OH⁸⁺ at a bond length of 0.15: a lower bound from the local energy, built term by term

An electron moves around two fixed nuclei on the z axis: A, of charge 8, at z = −0.075, and B, of charge 1, at z = 0.075. Its distances are a from A and b from B. E is the ground-state energy. In atomic units, without the constant Coulomb energy between A and B,
  H = −∇²/2 + V, with V = −8/a − 1/b.
A large variational calculation gives E ≈ −37.4987 (computed), and the continuum starts at 0. The task is to prove a lower bound without a basis set.

The configurations are |a − b| ≤ 0.15 ≤ a + b. Let c = (a² + b² − 0.0225)/(2ab), the cosine of the angle between the directions to A and B. The lowest state is unique and has no nodes, so it is a function of a and b. With Δ = ∇²,
  |∇a|² = 1, |∇b|² = 1, ∇a·∇b = c, Δa = 2/a, Δb = 2/b.

The local energy of φ = exp(−S) is
  W = Hφ/φ = V + ΔS/2 − |∇S|²/2.
For any state ψ of this form, integration by parts gives ⟨ψ|H − W|ψ⟩ = ∫|∇ψ − ψ∇φ/φ|²/2 ≥ 0, so E ≥ inf W (Barta's inequality). Here S must be finite inside the region. It may have cusps, but no kink across a surface, which would add a delta function to W. W is concave in the coefficients of S, so optimizing them is a convex problem with one constraint for each configuration, and only a few constraints are active. Adding a multiple of f to S changes W at the rate Δf/2 − ∇S·∇f. It can raise the best bound by at most its coefficient times the sum of these rates, weighted by the active constraints' Lagrange multipliers. Limits are for ε → 0⁺. Where W diverges, the constraint is that its leading coefficient is not negative, and the rates are those of that coefficient. The rates use the printed coefficients. Multipliers and optimized values are only computed. The multipliers add up to 1, apart from those where W diverges, and negligible ones are left out. “Proved” means that W ≥ the bound, with its denominators cleared, was verified rigorously for all configurations by Bernstein subdivision. Proved bounds are rounded down, and the gaps and their percentages come from the bounds and E as printed.

Start with S = αa + βb, for which
  W = (α − 8)/a + (β − 1)/b − α²/2 − β²/2 − αβc.
With β = 1 and α = 8, E ≥ −40.5 is proved, which leaves a gap of 3.0 to the computed E.
At the optimum, the active constraints are:
  (1) a = 0.2, b = 0.35 (on the axis, on the side of A): W = −α²/2 − αβ − β²/2 + 5α + 20β/7 − 300/7, multiplier 1
  (2) a = 0.15 + ε, b = ε (at B): εW → β − 1, multiplier 6.1
  (3) a = ε, b = 0.15 + ε (at A): εW → α − 8, multiplier 4
Constraint (1) lies on a = b − 0.15, where
  W = (β − 1)/b − (α + β)²/2 + 20(α − 8)/(20b − 3).

Each new term comes from a scan of simple ones, with constants sized from the variational wave function. Every candidate in turn is added, with all the coefficients roughly optimized, and one is picked by how much of the gap it closes, with a penalty for a long Δf. The other candidates shown are sampled afterwards, favouring those that gain, but leaving out any that beat it or nearly tie. Pairs of the candidates shown are tried too, though some may be skipped. A pair is kept only if it looks clearly better than those tried that include the term picked and have no tiny coefficient. The search also tries dropping a term that it added earlier, or changing any constant in it. These tries are reported only when they are adopted.

Round 1. About 45 candidates are tried for a term γf, including these:
  f = ln(0.65 − a + b), Δf = −2/(a(0.65 − a + b)) + 2/(b(0.65 − a + b)) + 2(c − 1)/(0.65 − a + b)².
  f = (a − b)⁴, Δf = 8(a − b)³/a − 8(a − b)³/b + 24(1 − c)(a − b)².
  f = ln(0.1 + a² + b²), Δf = (129 + 400a² + 400b²)/(1 + 10a² + 10b²)².
  f = ln(0.1 + a²), Δf = 6/(0.1 + a²) − 4a²/(0.1 + a²)².
One more from the sample is left out, because its weighted sum of rates is unreliable.
With all the coefficients optimized again:
  f | rates at (1), (2), (3) | weighted sum | best γ | bound
  ln(0.65 − a + b) | −2.7, 2, −1.3 | 4.3 | 0.83 | −37.8
  (a − b)⁴ | −0.029, −0.014, −0.014 | −0.17 | −23 | −38.7
  ln(0.1 + a² + b²) | −24, 0, 0 | −24 | no gain (meaning under about 1% of what is left to gain)
  ln(0.1 + a²) | −8.4, 0, 0 | −8.4 | no gain
Keep ln(0.65 − a + b), so that S = αa + βb + γ ln(0.65 − a + b).
With γ = 0.83, β = −0.6 and α = 9.1, E ≥ −37.86 is proved, which leaves a gap of 0.36.
At the optimum, the active constraints are:
  (1) a = 0.113, b = 0.195 (on the side of A): multiplier 0.89
  (2) a = 0.23, b = 0.08 (on the axis, on the side of B): multiplier 0.11
Constraint (2) lies on a = 0.15 + b, where
  W = (β + 2γ − 1)/b − (α + β)²/2 + 20(α − 2γ − 8)/(3 + 20b).

Round 2. About 45 candidates are tried for a term δf, including these:
  f = ln(0.3 + a² + b²), Δf = (369 + 400a² + 400b²)/(3 + 10a² + 10b²)².
  f = ln(0.02 + b²), Δf = 6/(0.02 + b²) − 4b²/(0.02 + b²)².
  f = ln(0.2 + b²), Δf = 6/(0.2 + b²) − 4b²/(0.2 + b²)².
  f = ab, Δf = 2a/b + 2b/a + 2c. It makes ε²W → −2δ² at a = 1/ε + 0.15, b = 1/ε, so δ = 0.
With all the coefficients optimized again:
  f | rates at (1), (2) | weighted sum | best δ | bound
  ln(0.3 + a² + b²) | 4.2, 0.54 | 3.8 | 0.084 | −37.56
  ln(0.02 + b²) | −8.8, 44 | −3.0 | −0.023 | −37.78
  ln(0.2 + b²) | 2.0, 7.6 | 2.6 | 0.090 | −37.69
Keep ln(0.3 + a² + b²), so that S = αa + βb + γ ln(0.65 − a + b) + δ ln(0.3 + a² + b²).
With δ = 0.085, γ = 0.92, β = −0.822 and α = 9.165, E ≥ −37.562 is proved, which leaves a gap of 0.063.
At the optimum, the active constraints are:
  (1) a = 0.294, b = 0.314 (on the side of A): multiplier 0.47
  (2) a = 0.07, b = 0.168 (on the side of A): multiplier 0.42
  (3) a = 0.167, b = 0.066 (on the side of B): multiplier 0.11

Round 3. About 40 candidates are tried for a term ηf, including these:
  f = ln(0.02 + ab), Δf = 2a/(b(0.02 + ab)) + 2b/(a(0.02 + ab)) + 2c/(0.02 + ab) − a²/(0.02 + ab)² − b²/(0.02 + ab)² − 2abc/(0.02 + ab)².
  f = (a − b)⁴.
  f = ln(0.2 − a + b), Δf = −2/(a(0.2 − a + b)) + 2/(b(0.2 − a + b)) + 2(c − 1)/(0.2 − a + b)².
  f = b/(0.05 + a), Δf = 2/(b(0.05 + a)) − 2b/(a(0.05 + a)²) − 2c/(0.05 + a)² + 2b/(0.05 + a)³.
  f = (a − b)², Δf = 12 − 4a/b − 4b/a − 4c.
One more from the sample is left out, because its weighted sum of rates is unreliable.
With all the coefficients optimized again:
  f | rates at (1), (2), (3) | weighted sum | best η | bound
  ln(0.02 + ab) | −32, 29, 47 | 2.3 | 0.0067 | −37.545
  (a − b)⁴ | 0.00060, 0.047, 0.015 | 0.022 | 0.27 | −37.553
  ln(0.2 − a + b) | 0.478, −20.4, 73.3 | −0.28 | no gain
  b/(0.05 + a) | 0.88, 10, 50 | 10 | 0.00031 | −37.556
  (a − b)² | 0.27, 0.27, −1.5 | 0.075 | 0.054 | −37.556
Keep ln(0.02 + ab), so that S = αa + βb + γ ln(0.65 − a + b) + δ ln(0.3 + a² + b²) + η ln(0.02 + ab).
With η = 0.0067, δ = 0.093, γ = 0.88, β = −0.792 and α = 9.07, E ≥ −37.547 is proved, which leaves a gap of 0.048.
At the optimum, the active constraints are:
  (1) a = 0.233, b = 0.306 (on the side of A): multiplier 0.55
  (2) a = 0.062, b = 0.152 (on the side of A): multiplier 0.33
  (3) a = 0.19, b = 0.07 (on the side of B): multiplier 0.12

Round 4. About 40 candidates are tried for a term ζf, including these:
  f = (a − b)³, Δf = −6a²/b + 30a + 6b²/a − 30b − 12ac + 12bc.
  f = (a − b)².
  f = b²/(0.1 + b), Δf = 6/(0.1 + b) − 6b/(0.1 + b)² + 2b²/(0.1 + b)³.
  f = b/(0.05 + a).
With all the coefficients optimized again:
  f | rates at (1), (2), (3) | weighted sum | best ζ | bound
  (a − b)³ | −0.051, −0.32, −0.26 | −0.16 | −0.086 | −37.536
  (a − b)² | 0.22, 0.83, −2.0 | 0.15 | 0.095 | −37.537
  b²/(0.1 + b) | −3.9, 4.2, 7.3 | 0.12 | 0.0082 | −37.544
  b/(0.05 + a) | 3.3, 29, 30 | 15 | 0.00043 | −37.540
Keep (a − b)³, so that S = αa + βb + γ ln(0.65 − a + b) + δ ln(0.3 + a² + b²) + η ln(0.02 + ab) + ζ(a − b)³.
With ζ = −0.08, η = 0.007, δ = 0.093, γ = 0.89, β = −0.8099 and α = 9.084, E ≥ −37.537 is proved, which leaves a gap of 0.038.
At the optimum, the active constraints are:
  (1) a = 0.282, b = 0.265 (on the side of B): multiplier 0.47
  (2) a = 0.061, b = 0.156 (on the side of A): multiplier 0.27
  (3) a = 0.115, b = 0.265 (on the axis, on the side of A): multiplier 0.15
  (4) a = 0.146, b = 0.07 (on the side of B): multiplier 0.11

Round 5. About 40 candidates are tried for a term κf, including these:
  f = a²/(0.02 + a²), Δf = 6/(0.02 + a²) − 14a²/(0.02 + a²)² + 8a⁴/(0.02 + a²)³.
  f = ln(0.02 + a²), Δf = 6/(0.02 + a²) − 4a²/(0.02 + a²)².
  f = ab/(1 + a + b), Δf = 2a/(b(1 + a + b)) + 2b/(a(1 + a + b)) + 2c/(1 + a + b) − 2a(2 + c)/(1 + a + b)² − 2b(2 + c)/(1 + a + b)² + 4ab(1 + c)/(1 + a + b)³.
  f = ab/(0.1 + a + b), Δf = 2a/(b(0.1 + a + b)) + 2b/(a(0.1 + a + b)) + 2c/(0.1 + a + b) − 2a(2 + c)/(0.1 + a + b)² − 2b(2 + c)/(0.1 + a + b)² + 4ab(1 + c)/(0.1 + a + b)³.
The rates are left out, because not all their weighted sums are reliable.
With all the coefficients optimized again:
  f | best κ | bound
  a²/(0.02 + a²) | 0.0014 | −37.533
  ln(0.02 + a²) | 0.00086 | −37.534
  ab/(1 + a + b) | 0.24 | −37.530
  ab/(0.1 + a + b) | no gain
Keep ab/(1 + a + b), so that S = αa + βb + γ ln(0.65 − a + b) + δ ln(0.3 + a² + b²) + η ln(0.02 + ab) + ζ(a − b)³ + κab/(1 + a + b).
With κ = 0.2, ζ = −0.14, η = 0.005, δ = 0.07, γ = 0.842, β = −0.7286 and α = 9.0175, E ≥ −37.532 is proved, which leaves a gap of 0.033.
At the optimum, the active constraints are:
  (1) a = 0.198, b = 0.348 (on the axis, on the side of A): multiplier 0.338
  (2) a = 0.067, b = 0.161 (on the side of A): multiplier 0.33
  (3) a = 0.146, b = 0.08 (on the side of B): multiplier 0.17
  (4) a = 0.32, b = 0.29 (on the side of B): multiplier 0.16
  (5) a = 0.08, b = 0.23 (on the axis, on the side of A): multiplier 0.002

Round 6. Try other constants in the term ln(0.3 + a² + b²), written as ln(k + a² + b²):
  k = 0.05: −37.511
  k = 0.1: −37.515
Keep k = 0.05, so that S = αa + βb + γ ln(0.65 − a + b) + δ ln(0.05 + a² + b²) + η ln(0.02 + ab) + ζ(a − b)³ + κab/(1 + a + b).
With κ = 0.82, ζ = −0.27, η = 0.002, δ = 0.0112, γ = 0.7185, β = −0.5662 and α = 8.7998, E ≥ −37.5116 is proved, which leaves a gap of 0.013.
At the optimum, the active constraints are:
  (1) a = 0.183, b = 0.202 (on the side of A): multiplier 0.49
  (2) a = 0.135, b = 0.285 (on the axis, on the side of A): multiplier 0.22
  (3) a = 0.046, b = 0.147 (on the side of A): multiplier 0.16
  (4) a = 0.141, b = 0.052 (on the side of B): multiplier 0.07
  (5) a = 1.05, b = 1.2 (on the axis, on the side of A): multiplier 0.06

Round 7. About 30 candidates are tried for a term νf, including these:
  f = ab/(a + b), Δf = 2a/(b(a + b)) + 2b/(a(a + b)) + 2c/(a + b) − 2a(2 + c)/(a + b)² − 2b(2 + c)/(a + b)² + 4ab(1 + c)/(a + b)³.
  f = ln(a² + b²), Δf = 12/(a² + b²) − 4a²/(a² + b²)² − 4b²/(a² + b²)² − 8abc/(a² + b²)².
  f = b/(0.05 + a).
  f = (a − b)⁵, Δf = 10(a − b)⁴/a − 10(a − b)⁴/b + 40(1 − c)(a − b)³.
  f = b²/(0.2 + b²), Δf = −10(5b² − 3)/(1 + 5b²)³.
With all the coefficients optimized again:
  f | rates at (1), (2), (3), (4), (5) | weighted sum | best ν | bound
  ab/(a + b) | −1.45, −1.33, 5.16, 6.63, −3.88 | 0.054 | 0.012 | −37.5110
  ln(a² + b²) | −39, −47, 120, 78, −14 | −5.6 | −0.00049 | −37.5084
  b/(0.05 + a) | 8.5, −2.0, −4.4, 100, 0.60 | 10 | 0.00014 | −37.5107
  (a − b)⁵ | −0.0000422, 0.00987, −0.0145, 0.00810, 0.000301 | 0.00042 | no gain
  b²/(0.2 + b²) | −0.57, −7.6, 9.2, 14, −1.6 | 0.40 | 0.0024 | −37.5107
Keep ln(a² + b²), so that S = αa + βb + γ ln(0.65 − a + b) + δ ln(0.05 + a² + b²) + η ln(0.02 + ab) + ζ(a − b)³ + κab/(1 + a + b) + ν ln(a² + b²).
With ν = −0.0005, κ = 0.78, ζ = −0.256, η = 0.0011, δ = 0.0113, γ = 0.7243, β = −0.56518 and α = 8.819, E ≥ −37.509 is proved, which leaves a gap of 0.010.

In all, S = 8.819a − 0.56518b + 0.7243 ln(0.65 − a + b) + 0.0113 ln(0.05 + a² + b²) + 0.0011 ln(0.02 + ab) − 0.256(a − b)³ + 0.78ab/(1 + a + b) − 0.0005 ln(a² + b²)
gives E ≥ −37.509. The gap is 0.34% of the first one, and 0.027% of the binding energy. Optimized, all the terms give −37.5084, and leaving out one that was added earlier would give:
  without ln(0.65 − a + b): −38.07
  without ln(0.05 + a² + b²): −37.588
  without ln(0.02 + ab): −37.5114
  without (a − b)³: −37.550
  without ab/(1 + a + b): −37.608